Weighted cluster bounds for the pair-hopping model on the checkerboard lattice at n = 9/8

Spin-½ electrons move on an infinite two-dimensional lattice with sites A and B in each cell. Each cell's bonds, with the far end's cell offset in brackets, are of two types:
  α (sides): A–B, A–B(1,0), B–A(0,1), A–B(1,−1), with t = 1, W = −2
  β (diagonals): A–A(1,0), B–B(0,1), with t = 0.25, W = −0.12
Each site has six bonds.

  H = Σ_bonds [−t T_ij − W P_ij] + Σ_sites U d_i,

with T_ij = Σ_σ (c†_iσ c_jσ + h.c.), n_i = n_i↑ + n_i↓, d_i = n_i↑ n_i↓ and P_ij = c†_i↑ c†_i↓ c_j↓ c_j↑ + h.c. Here U = −2. There are n = 9/8 electrons per site, or 9/4 per cell, and e is the ground-state energy per site. How well do clusters of 2 to 8 sites bound e from below?

Bounds are rounded outwards (lower ones down, upper ones up), and levels are rounded down unless marked “about”. Unless stated otherwise, gaps and percentages come from the printed numbers.

Single bonds. Sharing each site's terms equally among its bonds writes H − μ Σ n_i, with μ = −0.2, as a sum of two-site operators h.
  α, 4 per cell: h = −T_12 + 2 P_12 − (1/3)(d_1 + d_2) + (1/30)(n_1 + n_2). Its covalent and even ionic singlets form [[1/15, −2], [−2, 26/15]]. With N = 0 to 4 electrons the lowest levels are 0, −29/30, −34/15, −37/30 and −8/15.
  β, 2 per cell: h = −0.25 T_12 + 0.12 P_12 − (1/3)(d_1 + d_2) + (1/30)(n_1 + n_2). Its covalent and even ionic singlets form [[1/15, −0.5], [−0.5, −11/75]]. The levels are 0, −13/60, −0.5513, −29/60 and −8/15.
A cell has ⟨Σ n_i⟩ = 2.25, so e ≥ [4 × (−2.2667) + 2 × (−0.5513) − 0.2 × 2.25]/2 = −5.3097.

Upper bounds come from trial states. Uncorrelated sites, filled at random so as to minimize just the on-site terms, have energy −1.125. A BCS state (on-site pair amplitudes up to 0.49) gives e ≤ −3.0477. Separate strips holding 7/9 of the bonds, in matrix-product states of bond dimension 50, give e ≤ −2.9588. A gap is the distance from a lower bound to −3.0477, relative to the energy −1.125 + 3.0477 = 1.9227 gained over the uncorrelated sites.

Anderson's clusters. Averaging a ground state over the lattice's symmetries keeps its energy and gives equivalent terms equal means. All sites are equivalent. So if a cluster operator h has the same total coefficient, for each type of term, as one cell of H − μ Σ n_i, then 2e − 2.25μ = ⟨h⟩, which is at least the lowest level λ of h over all sectors of particle number and Sᶻ. Each bound has its own best μ, and a cluster's means refer to a mixture of the lowest states of h with the right density. The table gives the lower bound on e when each total is shared equally, and when the shares are optimized. Sites are named by position, so B10 is site B of cell (1,0).
row | sites | shape | bonds | largest sector | equal weights | optimized | gap | seconds
(a) | A01 B10 A11 | triangle | 2α 1β | 9 | −4.0353 | −4.0004 | 50% | <0.1
(b) | A01 B10 A11 B11 | complete graph | 4α 2β | 36 | −3.7276 | −3.7276 | 35% | <0.1
(c) | A01 B01 B10 A11 B11 | four triangles, one dangling site | 5α 2β | 100 | −3.7032 | −3.6010 | 29% | 0.2
(d) | A01 B01 A02 B10 A11 B11 | four triangles, 4-ring | 7α 2β | 400 | −3.5824 | −3.5299 | 25% | 0.5
(e) | A01 A02 B10 A11 B11 A12 | five triangles | 6α 3β | 400 | −3.5891 | −3.4606 | 21% | 0.5
(f) | A01 A02 B10 A11 B11 A12 B12 | eight triangles | 8α 4β | 1225 | −3.6176 | −3.4444 | 21% | 1
(g) | A01 B01 A02 B10 A11 B11 A12 B12 | eight triangles, 4-ring | 10α 4β | 4900 | −3.5066 | −3.4116 | 19% | 9
With equal weights (f) loses to some smaller cluster. Optimized, (e) with 6 sites beats every equal-weight row.

Number the sites as listed, from 1. Row (a) has bonds α 12 23, β 13. Its optimized weights, at μ = −0.5, round to
  h = −4(T_12 + T_23)/2 − 0.5 T_13 + 8(P_12 + P_23)/2 + 0.24 P_13 − 3.32(d_1 + d_3)/2 − 0.68 d_2 + 1.54(n_1 + n_3)/2 − 0.54 n_2.
With 0, 1, 2, … electrons the lowest levels are about 0.00, −2.99, −6.877, −5.93, −6.875, −3.52, −2.00. The proved minimum gives e ≥ [−6.8772 − 0.5 × 2.25]/2 = −4.0011. A separate certificate, not shown, has less rounded coefficients, and its own minimum over all particle numbers gives −4.0004.

Row (d) has bonds α 12 14 16 23 36 45 56, β 15 46. Its optimized weights, at μ = −0.12, round to
  h = −0.91(T_12 + T_36)/2 − 1.31(T_14 + T_56)/2 − 0.68 T_16 − 0.3 T_23 − 0.8 T_45 − 0.5(T_15 + T_46)/2 + 2.44(P_12 + P_36)/2 + 2.52(P_14 + P_56)/2 + 2.2 P_16 + 0.4 P_23 + 0.44 P_45 + 0.24(P_15 + P_46)/2 − 3.26(d_1 + d_6)/2 + 1.4(d_2 + d_3)/2 − 2.14(d_4 + d_5)/2 + 0.6(n_1 + n_6)/2 − 1.05(n_2 + n_3)/2 + 0.69(n_4 + n_5)/2.
The levels are about 0.00, −1.49, −4.22, −4.97, −6.01, −6.40, −6.789, −6.790, −6.790, −6.31, −5.99, −4.19, −3.52. The proved minimum gives e ≥ [−6.7902 − 0.12 × 2.25]/2 = −3.5301. A separate certificate with less rounded coefficients gives −3.5299.

Row (e) has bonds α 13 15 25 34 45 56, β 14 26 35. Its optimized weights, at μ = −0.32, round to
  h = −1.54(T_13 + T_34)/2 − 1.74(T_15 + T_45)/2 − 0.72(T_25 + T_56)/2 − 0.17 T_14 − 0.02 T_26 − 0.31 T_35 + 0.44(P_13 + P_34)/2 + 3.87(P_15 + P_45)/2 + 3.69(P_25 + P_56)/2 + 0.35 P_14 + 0.55 P_26 − 0.66 P_35 − 2.92(d_1 + d_4)/2 + 1.97(d_2 + d_6)/2 − 2.68 d_3 − 0.37 d_5 + 1.16(n_1 + n_4)/2 − 1.19(n_2 + n_6)/2 + 1.24 n_3 − 0.57 n_5.
The levels are about 0.00, −1.80, −4.91, −5.18, −5.84, −6.07, −6.202, −6.199, −6.201, −5.76, −5.68, −3.46, −2.72. The proved minimum gives e ≥ [−6.2023 − 0.32 × 2.25]/2 ≥ −3.4612. A separate certificate with less rounded coefficients gives −3.4606.

Row (f) has bonds α 13 15 25 27 34 45 56 67, β 14 26 35 57. In its certificate, at μ = −0.59, h is the sum over rows of the coefficient times the average of the operators.
operators | equal share | mean at equal shares (uncertified) | optimized coefficient, rounded
T_ij on α bonds, total −4:
  T_13, T_27, T_34, T_67 | 1/2 | 0.04 | −1.36
  T_15, T_25, T_45, T_56 | 1/2 | 0.06 | −2.64
T_ij on β bonds, total −0.5:
  T_14, T_26 | 1/2 | 0.21 | −0.1
  T_35, T_57 | 1/2 | 0.08 | −0.4
d_i, total −4:
  d_1, d_2, d_4, d_6 | 4/7 | 0.61 | 1.41
  d_3, d_7 | 2/7 | 0.49 | −2.66
  d_5 | 1/7 | 0.46 | −2.75
P_ij on α bonds, total 8:
  P_13, P_27, P_34, P_67 | 1/2 | −0.68 | 0.48
  P_15, P_25, P_45, P_56 | 1/2 | −0.53 | 7.52
P_ij on β bonds, total 0.24:
  P_14, P_26 | 1/2 | 0.46 | 1.08
  P_35, P_57 | 1/2 | 0.41 | −0.84
n_i, total 1.18:
  n_1, n_2, n_4, n_6 | 4/7 | 1.24 | −0.89
  n_3, n_7 | 2/7 | 0.99 | 1.37
  n_5 | 1/7 | 0.95 | 0.7
The levels are about 0.00, −1.35, −4.63, −4.82, −5.27, −5.40, −5.560, −5.535, −5.561, −5.37, −5.29, −4.82, −4.66, −2.42, −1.64. The proved minimum gives e ≥ [−5.5613 − 0.59 × 2.25]/2 = −3.4444. Equal weights let ⟨n_1⟩ exceed ⟨n_5⟩ by 0.29, and the optimum brings both to about 1.13.

Reweighting (f) gains 0.1732, or 30% of its gap at equal weights. By the unrounded bounds of separate runs, reweighting only P_ij gives 80% of that gain, only d_i gives 10%, only n_i gives 10% and only T_ij gives 3%. Reweighting all but P_ij gives 14%, all but d_i gives 99%, all but n_i gives 99% and all but T_ij gives 97%.

The gap 0.3967 of (f) splits among the terms of H by the difference of their uncertified means:
term | coefficient per site | mean in the bound | in the best trial state | part of the gap
T_ij on α bonds | −2 | 0.018 | 0.001 | 0.034
T_ij on β bonds | −0.25 | 0.129 | 0.105 | 0.006
d_i | −2 | 0.559 | 0.561 | −0.004
P_ij on α bonds | 4 | −0.579 | −0.489 | 0.360
P_ij on β bonds | 0.12 | 0.484 | 0.491 | 0.001

Result: −3.4116 ≤ e ≤ −3.0477, a gap of 19%. The lower bound comes from row (g), by a separate certificate that is not shown.